The hyperfine ground state of a trapped electron with 86 nuclei

A spin 1/2, S₁, has H = Σ A S₁·I (model values, MHz) with 6 × ¹⁹F (I = 1/2, A = 60), 8 × ¹⁹F (I = 1/2, A = 30), 12 × ²³Na (I = 3/2, A = 10), 12 × ²³Na (I = 3/2, A = 6), 24 × ³⁹K (I = 3/2, A = 4) and 24 × ²³Na (I = 3/2, A = 3). Bound the lowest energy E₀.

Bounds are rounded outwards (lower ones down, upper ones up), term by term in the sums for δ. Errors come from the printed bounds.

E₀ is at least the sum of the minima of H's parts, and for spins a ≤ b a dot product lies between −a(b+1) and ab. Nucleus by nucleus, E₀ ≥ −6×60×(1/2)×(1/2 + 1) − 8×30×(1/2)×(1/2 + 1) − 12×10×(1/2)×(3/2 + 1) − 12×6×(1/2)×(3/2 + 1) − 24×4×(1/2)×(3/2 + 1) − 24×3×(1/2)×(3/2 + 1) = −900.

Call the groups' total spins S₂ to S₇. A star of bonds has no sign problem, so by Perron–Frobenius the ground state has each at its largest size, K = 6×1/2 = 3 for S₂, 8×1/2 = 4 for S₃, 12×3/2 = 18 for S₄, 12×3/2 = 18 for S₅, 24×3/2 = 36 for S₆ and 24×3/2 = 36 for S₇. Lieb–Mattis gives its total spin, S = |3 + 4 + 18 + 18 + 36 + 36 − 1/2| = 229/2. The collinear state gives E₀ ≤ −(1/2)×(60×3 + 30×4 + 10×18 + 6×18 + 4×36 + 3×36) = −420, and group by group E₀ ≥ −60×(1/2)×(3 + 1) − 30×(1/2)×(4 + 1) − 10×(1/2)×(18 + 1) − 6×(1/2)×(18 + 1) − 4×(1/2)×(36 + 1) − 3×(1/2)×(36 + 1) = −476.5.

Slice the couplings into nested layers, each with one coupling to a sum of spins S(…):
  30 S₁·S₂ ≥ −30×(1/2)×(3 + 1) = −60
  20 S₁·S(2,3) ≥ −20×(1/2)×(7 + 1) = −80
  4 S₁·S(2,3,4) ≥ −4×(1/2)×(25 + 1) = −52
  2 S₁·S(2,3,4,5) ≥ −2×(1/2)×(43 + 1) = −44
  S₁·S(2…6) ≥ −1×(1/2)×(79 + 1) = −40
  3 S₁·S(2…7) ≥ −3×(1/2)×(115 + 1) = −174
So E₀ ≥ −450.

For spin 1/2 and A > 0 the ground state has every group up and the central spin down, mixed with single flip-flops. Its energy is −ΣAK/2 − δ, where the secular equation reads δ = Σ A²K/(2ΣAK + 2δ − A). Here 2ΣAK = 1680 and A²K = 60²×3 = 10800, 30²×4 = 3600, 10²×18 = 1800, 6²×18 = 648, 4²×36 = 576, 3²×36 = 324. The right side falls with δ, so upper and lower bounds alternate, starting from half the largest A:
  δ ≤ 30 gives δ ≥ 10800/1680 + 3600/1710 + 1800/1730 + 648/1734 + 576/1736 + 324/1737 ≥ 6.42 + 2.1 + 1.04 + 0.37 + 0.33 + 0.18 = 10.44
  δ ≥ 10.44 gives δ ≤ 10800/1640.88 + 3600/1670.88 + 1800/1690.88 + 648/1694.88 + 576/1696.88 + 324/1697.88 ≤ 6.59 + 2.16 + 1.07 + 0.39 + 0.34 + 0.2 = 10.75
  δ ≤ 10.75 gives δ ≥ 10800/1641.5 + 3600/1671.5 + 1800/1691.5 + 648/1695.5 + 576/1697.5 + 324/1698.5 ≥ 6.579 + 2.153 + 1.064 + 0.382 + 0.339 + 0.19 = 10.707
  δ ≥ 10.707 gives δ ≤ 10800/1641.414 + 3600/1671.414 + 1800/1691.414 + 648/1695.414 + 576/1697.414 + 324/1698.414 ≤ 6.58 + 2.154 + 1.065 + 0.383 + 0.34 + 0.191 = 10.713
So E₀ ≥ −(1680/4 + 10.713) = −430.713, and E₀ ≤ −430.707.

From above, couple spins of sizes a and b to c (a ⊗ b → c), step by step. In a coupled state Sᵢ acts as gᵢS(X) (projection theorem), with g = 1 at first. Joining X to Y adds the energy G times the product S(X)·S(Y), where G = Σ A gᵢgⱼ over the bonds between them:
  Align S(2…6) to 79: g = 3/79 for spin 3, 4/79 for spin 4, 18/79 for spin 18 and 36/79 for spin 36.
  S₁ with S(2…6), 1/2 ⊗ 79 → 157/2: product (6240.75 − 0.75 − 6320)/2 = −40, G = 60×(3/79) + 30×(4/79) + 10×(18/79) + 6×(18/79) + 4×(36/79) = 732/79, energy −29280/79; g scales by (0.75 − 40)/6240.75 = −1/159 and 160/159.
  S(1…6) with S₇, 157/2 ⊗ 36 → 229/2: product (13224.75 − 6240.75 − 1332)/2 = 2826, G = 3×(−1/159) = −1/53, energy −2826/53.
So E₀ ≤ −29280/79 − 2826/53 < −423.95, with S = 229/2.

Diagonalizing 7 states certifies −430.7101 ≤ E₀ ≤ −430.7100 MHz. Measured from the upper end, and relative to the 10.71 that it gains below the collinear state, the errors are 4382% for nuclei, 428% for groups, 180% for layers, 0.028% for δ's lower bound on E₀ and 63% for the coupled state. At total Sᶻ = 229/2, ⟨Sᶻ⟩ ≈ −0.487 for S₁, 2.992 for S₂, 3.997 for S₃, 17.999 for S₄, 18.000 for S₅, 36.000 for S₆ and 36.000 for S₇, which add up to it apart from rounding.